Building the Kantorovich potential of four electrons on 8 sites of a square lattice

A finite lattice model has four electrons, at most one per site. The sites are A (0,0), B (0,1), C (1,1), D (2,1), E (0,2), F (1,2), G (2,2), H (1,3):

  A
  B C D
  E F G
    H

The Coulomb pair energy 100/r is rounded to w = 100, 71, 50, 45, 35, 32 at squared distances r² = 1, 2, 4, 5, 8, 10. The mean occupations are ρ = A 0.3, B 0.4, C 0.5, D 0.4, E 0.5, F 0.9, G 0.5, H 0.5. A plan is a mixture of configurations (lists of occupied sites) with these means, and V is the least mean repulsion of any plan. No quantum state with these occupations has less.

The pair energies are
    B   C   D   E   F   G   H
A 100  71  45  50  45  35  32
B     100  50 100  71  45  45
C         100  71 100  71  50
D              45  71 100  45
E                 100  50  71
F                     100 100
G                          71

Given any potential u on the sites, call a configuration's repulsion minus its sum of u its net energy. If c is the lowest of the 70 net energies, averaging gives V ≥ c + Σ u_i ρ_i. Start from the Hartree potential Σ_{j≠i} w_ij ρ_j, rounded: u = A 193, B 259, C 287, D 242, E 259, F 270, G 255, H 232. The lowest is BCGH, with c = 382 − 259 − 287 − 255 − 232 = −651, so V ≥ −651 + 1017.8 = 366.8.

If every lowest configuration has at most k electrons in a set S, but ρ(S) > k, raising u on S by δ gains δ(ρ(S) − k), until a fuller configuration ties. Each step scans many sets for an S with a large gain. It lists the configurations that are lowest, then one that ties with them soonest and its present net energy.
1. S = F has ρ = 0.9 but gets none from BCGH. BDFH has 1 there, at 382 − 259 − 242 − 270 − 232 = −621, so δ = 30. Now u = (193, 259, 287, 242, 259, 300, 255, 232), c = −651, V ≥ 393.8.
2. S = CF has ρ = 1.4 but gets 1 from BCGH, BDFH. ACFH has 2 there, at 398 − 193 − 287 − 300 − 232 = −614, so δ = 37. Now u = (193, 259, 324, 242, 259, 337, 255, 232), c = −688, V ≥ 408.6.
3. S = ABEFGH has ρ = 3.1 but gets 3 from ACFH, BCFG, BCGH, BDFH. AEFG has 4 there, at 380 − 193 − 259 − 337 − 255 = −664, so δ = 24. Now u = (217, 283, 324, 242, 283, 361, 279, 256), c = −760, V ≥ 411.
4. S = CDEF has ρ = 2.3 but gets at most 2 from ACFH, AEFG, BCFG, BCGH, BDFH. CEFG has 3 there, at 492 − 324 − 283 − 361 − 279 = −755, so δ = 5. Now u = (217, 283, 329, 247, 288, 366, 279, 256), c = −770, V ≥ 412.5.
5. S = ABCDE has ρ = 2.1 but gets 2 from ACFH, AEFG, BCFG, BDFH, CEFG. ACEG has 3 there, at 348 − 217 − 329 − 288 − 279 = −765, so δ = 5. Now u = (222, 288, 334, 252, 293, 366, 279, 256), c = −780, V ≥ 413.

The lowest configurations can now be mixed into ρ, and such a plan attains the bound:
probability | configuration | repulsion | sum of u
0.4 | BDFH | 50 + 71 + 45 + 71 + 45 + 100 = 382 | 1162
0.3 | CEFG | 71 + 100 + 71 + 100 + 50 + 100 = 492 | 1272
0.1 | ACEG | 71 + 50 + 35 + 71 + 71 + 50 = 348 | 1128
0.1 | ACFH | 71 + 45 + 32 + 100 + 50 + 100 = 398 | 1178
0.1 | AEFG | 50 + 45 + 35 + 100 + 50 + 100 = 380 | 1160
Hence V = 0.4·382 + 0.3·492 + 0.1·348 + 0.1·398 + 0.1·380 = 413, which is 95.87 below the mean field, Σ_{i<j} w_ij ρ_i ρ_j = 508.87. Relative to that 95.87, the gap was 48% initially, 20% after step 1, 2.1% after step 3 and 0.52% after step 4.